A moment bootstrap for the ionic t–V model on the dimerized chain at n = 1/3

Spinless fermions move on an infinite one-dimensional lattice with sites A and B in each cell. Each cell's bonds, with the far end's cell offset in brackets, are of two types:
  α (strong): A–B, with t = 1, V = 4
  β (weak): B–A(1), with t = 0.3, V = 1.2
Each site has two bonds.

  H = Σ_bonds [−t T_ij + V n_i n_j] + Σ_sites ε n_i,

with T_ij = c†_i c_j + h.c. and n_i = c†_i c_i. Here ε = 0.5 on A; ε = −0.5 on B. There are n = 1/3 fermions per site, or 2/3 per cell, and e is the ground-state energy per site. Which families of operators raise the lower bound on e most?

Bounds on e are rounded outwards (lower ones down, upper ones up). Gaps and percentages come from the rounded bounds.

For any operators O_a, the matrix ⟨O_a† O_b⟩ is positive semidefinite. The expectation values (moments) of a ground state averaged over the symmetries of H obey this. So the least energy of all symmetric moments that do, and that have the given density, is a lower bound, which a sum of squares certifies. Sites are named by position, so B1 is site B of cell 1. The equations of motion
  [c(A1), H] = −0.3 c(B0) + 0.5 c(A1) − c(B1) + 1.2 n(B0) c(A1) + 4 n(B1) c(A1),
  [c(B0), H] = −c(A0) − 0.5 c(B0) − 0.3 c(A1) + 4 n(A0) c(B0) + 1.2 n(A1) c(B0)
suggest which O to try.

Positive density matrices on single bonds, kept throughout, give e ≥ −0.46428. At that optimum the amplitudes g = ⟨c†_i c_j⟩ around site A have Σg² = 2 × 0.3111² ≈ 0.194, above Pauli's limit ⟨n⟩(1 − ⟨n⟩) = 0.214 × 0.786 ≈ 0.168. Operators are taken from windows: those of radius 0 to 7, counted in bonds, around the sites A0 B0 A1 B1 hold 4, 6, 8, 10, 12, 14, 16 and 18 sites. Taking as O every c_i and c†_i in the largest window gives −0.41913. With windows of radius 0, 1, 2, 3, 5 and 7 this bound is −0.42778, −0.42688, −0.42125, −0.42029, −0.41938 and −0.41913.

Upper bounds come from trial states. Uncorrelated sites, filled at random so as to minimize just the on-site terms, have energy −1/6. A Hartree–Fock state in a tripled cell (densities that differ by up to 0.36 on equivalent sites) gives e ≤ −0.37780. Matrix-product states of bond dimension 16 and 40 give e ≤ −0.38733 and −0.38736. A gap is the distance from a lower bound to −0.38736, relative to the energy −1/6 + 0.38736 ≈ 0.22069 gained over the uncorrelated sites.

Each round now tries every remaining family and keeps the best. One-site operators fill the window of radius 7, and the others that of radius 6, which has 15 bonds. Here a pair i, j is a bond; a triple i, j, k is any three connected sites; l is two bonds from i; ñ_i = n_i − ½. Adjoints are included. The 5-site ρ is the density matrix of the sites A0 B0 A1 B1 A2. A ground state also has ⟨[H, O]⟩ = 0, which is tried for number-conserving O of low degree whose equation needs no new moments. Each entry is the rise of the rounded lower bound, in percent of the distance 0.03177 from −0.41913 to the upper bound, and 0 stands for anything under 0.05.
family | new moments at first | round 1 | round 2 | round 3
{n_i, c†_i c_j} | 141 | 52.2 | 5.1 | 0.2
c_i c_j | 27 | 0 | 0 | 0
ñ_i c_j | 218 | 63.2 | 9.7 | 3.5
ñ_i ñ_j | 27 | 0 | 0 | 0
c†_i c_j c_k | 373 | 0 | 11.5 | 4.0
ñ_i ñ_j c_k | 395 | 16.3 | 12.5 | kept
c_i c_j c_k | 35 | 0 | 0 | 0
c†_i c_l | 50 | 0 | 0 | 0
c_i c_l | 27 | 0 | 0 | 0
ñ_i c_l | 208 | 0 | 6.3 | 3.0
5-site ρ | 117 | 73.6 | kept | kept
⟨[H, O]⟩ = 0 | 0 | no equations | 1.6 | 0.4
Once 5-site ρ is in, the gain from c†_i c_j c_k grows from 0% to 11.5%. Once 5-site ρ is in, the gain from ñ_i c_l grows from 0% to 6.3%. Most of what ñ_i c_j offered in round 1 is also supplied by 5-site ρ. Most of what {n_i, c†_i c_j} offered in round 1 is also supplied by 5-site ρ.

In the ladder each row adds to those above it. The last columns are some uncertified means at one optimum. Sums and limits use their unrounded values.
added | moments | largest matrix | seconds for this solve alone | lower bound | gap | n_i on A | n_i on B | T_ij on α | T_ij on β | n_i n_j on β | Σg² | Pauli's limit
bonds only | 6 | 2 | <0.1 | −0.46428 | 35% | 0.214 | 0.453 | 0.622 | 0.622 | 0.000 | 0.194 | 0.168
c_i | 37 | 18 | <0.1 | −0.41913 | 14% | 0.200 | 0.467 | 0.596 | 0.364 | 0.000 | 0.122 | 0.160
5-site ρ | 154 | 18 | <0.1 | −0.39575 | 3.8% | 0.189 | 0.477 | 0.561 | 0.385 | 0.023 | 0.116 | 0.153
ñ_i ñ_j c_k | 497 | 60 | 0.4 | −0.39177 | 2.0% | 0.186 | 0.481 | 0.563 | 0.356 | 0.027 | 0.111 | 0.151
c†_i c_j c_k | 1230 | 102 | 2 | −0.39051 | 1.4% | 0.183 | 0.483 | 0.563 | 0.350 | 0.029 | 0.110 | 0.150

From the bound −0.39051 after round 3, leaving out 5-site ρ costs 0.00790; c_i costs 0.00767; ñ_i ñ_j c_k costs 0.00160; c†_i c_j c_k costs 0.00126.

The gap 0.00315 of the best bound splits among the terms of H by the difference of their uncertified means:
term | coefficient per site | mean in the bound | in the best trial state | part of the gap
n_i on A | 0.25 | 0.18340 | 0.17923 | −0.0010
n_i on B | −0.25 | 0.48327 | 0.48744 | −0.0010
T_ij on α bonds | −0.5 | 0.56331 | 0.56013 | 0.0016
n_i n_j on α bonds | 2 | 0.00066 | 0.00073 | 0.0001
T_ij on β bonds | −0.15 | 0.34980 | 0.34233 | 0.0011
n_i n_j on β bonds | 0.6 | 0.02879 | 0.03274 | 0.0024

Result: −0.39051 ≤ e ≤ −0.38736, a gap of 1.4%. The best mean-field energy found, −0.37780, is too high by 0.00956 to 0.01271.